Ground-state phase diagram of the Ising model on the honeycomb bilayer

The infinite honeycomb bilayer consists of the integer points (x, y, z) with z = 0 or 1 and x − y not divisible by 3, with metric R² = x² + xy + y² + z². Each site has a spin σ = ±1, and H = Σ J σᵢσⱼ, counting each pair once, with couplings labelled by symmetry class.

class | R² | example | pairs per site
1 | 1 | (1,0,0) to (0,1,0), Δz = 0 | 3/2
1′ | 1 | (1,0,0) to (1,0,1), Δz = ±1 | 1/2
2 | 2 | (0,1,0) to (1,0,1) | 3/2
4 | 4 | (0,1,0) to (2,0,1), Δz = ±1 | 3

Bound the ground-state energy per site, E₀, for all real J₁, J₁′, J₂ and J₄.

With spatial averages C = ⟨σᵢσⱼ⟩, the energy per site is E = (3/2)J₁C₁ + (1/2)J₁′C₁′ + (3/2)J₂C₂ + 3J₄C₄. An inequality that holds in every state of a small cluster can be averaged over all the cluster's symmetry images. That makes it a linear constraint on these moments in any configuration, periodic or not. Below, a, b, c, … are the values on a cluster's sites, in order, and brackets give the classes of their pairs.

On the right triangle a (1,0,0), b (0,1,0), c (1,0,1) [ab in class 1; ac in 1′; bc in 2], ⟨(b+c−a)²⟩ = 3 − 2C₁ − 2C₁′ + 2C₂ ≥ 1, as the sum is odd, so L₁ = 1 − C₁ − C₁′ + C₂ ≥ 0.
On the triangle a (1,0,0), b (0,1,0), c (2,0,1) [ab in 1; ac in 2; bc in 4], (b+c−a)² ≥ 1 gives L₂ = 1 − C₁ − C₂ + C₄ ≥ 0.
On the sites of L₂, (a−b+c)² ≥ 1 gives L₃ = 1 − C₁ + C₂ − C₄ ≥ 0.
On the sites of L₁, (a−b+c)² ≥ 1 gives L₄ = 1 − C₁ + C₁′ − C₂ ≥ 0.
On the sites of L₁, (a+b−c)² ≥ 1 gives L₅ = 1 + C₁ − C₁′ − C₂ ≥ 0.
On the sites of L₂, (a+b−c)² ≥ 1 gives L₆ = 1 + C₁ − C₂ − C₄ ≥ 0.
On the sites of L₂, (a+b+c)² ≥ 1 gives L₇ = 1 + C₁ + C₂ + C₄ ≥ 0.
On the sites of L₁, (a+b+c)² ≥ 1 gives L₈ = 1 + C₁ + C₁′ + C₂ ≥ 0.
On the tetrahedron a (1,0,1), b (1,0,0), c (0,2,1), d (−1,1,0) [ab in 1′; bc, cd, da in 4], one of a = b, b ≠ c, c ≠ d, d ≠ a must fail. Their failure rates obey (1 − C₁′)/2 + 3(1 + C₄)/2 ≥ 1, or L₉ = 2 − C₁′ + 3C₄ ≥ 0.
On the tetrahedron a (1,0,0), b (0,2,1), c (−1,1,0), d (1,0,1) [da in 1′; ab, bc, cd in 4], one of a = b, b = c, c = d, d ≠ a must fail. Their failure rates obey 3(1 − C₄)/2 + (1 + C₁′)/2 ≥ 1, or L₁₀ = 2 + C₁′ − 3C₄ ≥ 0.

These enclose a polytope with 8 vertices. As E is linear, its least value at a vertex bounds E₀ from below.

vertex | k with Lₖ = 0 | C₁ | C₁′ | C₂ | C₄ | E
I | 1, 2, 3, 4, 5, 6, 10 | 1 | 1 | 1 | 1 | (3J₁ + J₁′ + 3J₂ + 6J₄)/2
II | 1, 2, 3, 4, 7, 8, 9 | 1 | −1 | −1 | −1 | (3J₁ − J₁′ − 3J₂ − 6J₄)/2
III | 1, 3, 5, 6, 7, 8, 10 | −1 | 1 | −1 | 1 | (J₁′ + 6J₄ − 3J₁ − 3J₂)/2
IV | 2, 4, 5, 6, 7, 8, 9 | −1 | −1 | 1 | −1 | (3J₂ − 3J₁ − J₁′ − 6J₄)/2
V | 1, 2, 5, 9 | 1/3 | 1 | 1/3 | −1/3 | (J₁ + J₁′ + J₂ − 2J₄)/2
VI | 3, 4, 8, 10 | 1/3 | −1 | −1/3 | 1/3 | (J₁ − J₁′ − J₂ + 2J₄)/2
VII | 1, 5, 7, 9 | −1/3 | 1 | −1/3 | −1/3 | (J₁′ − J₁ − J₂ − 2J₄)/2
VIII | 4, 6, 8, 10 | −1/3 | −1 | 1/3 | 1/3 | (J₂ + 2J₄ − J₁ − J₁′)/2

Periodic structures realize these:
I: σ = +1 everywhere.
II: σ = −1 only where z ≡ 0 mod 2 (4-site cell).
III: σ = −1 only where x − y ≡ 1 mod 3 (4-site cell).
IV: σ = −1 only where x − y + z ≡ 0, 1 mod 3 (4-site cell).
V: σ = −1 only where x − y ≡ 1, 2 mod 6 (8-site cell).
VI: σ = −1 only where x − y + 2z ≡ 0, 1, 2 mod 6 (8-site cell).
VII: σ = −1 only where x + y ≡ 0 mod 2 (8-site cell).
VIII: σ = −1 only where x + y + z ≡ 0 mod 2 (8-site cell).

As all 8 are realized, the bound is always exact. A realized vertex is a ground state wherever no adjacent vertex (in brackets) is lower, for example:
VI: J₁ + J₁′ + 2J₂ + 2J₄ ≥ 0 (I), J₁ ≥ J₂ + 4J₄ (II), J₁′ + 2J₄ ≥ 2J₁ + J₂ (III), J₂ ≥ J₁ (VIII).
VII: 2J₁ ≥ J₁′ + J₂ + 2J₄ (II), 4J₄ ≥ J₁ + J₂ (III), 2J₂ ≥ J₁ + J₁′ + 2J₄ (IV), J₁ + J₂ ≥ 0 (V).
VIII: 2J₁ + J₁′ + J₂ + 2J₄ ≥ 0 (I), J₁′ + 2J₄ ≥ J₁ + 2J₂ (III), J₂ ≥ J₁ + 4J₄ (IV), J₁ ≥ J₂ (VI).

The last table starts from the box in which each moment has its own range, and admits the Lₖ by cluster size. It counts the region's vertices and those that a structure realizes. The searches whose results were kept took 0.5 s.

inequalities | vertices | realized | relative volume
none | 16 | 4 | 6.75
up to 3 sites | 6 | 4 | 1.13
up to 4 sites | 8 | 8 | 1.00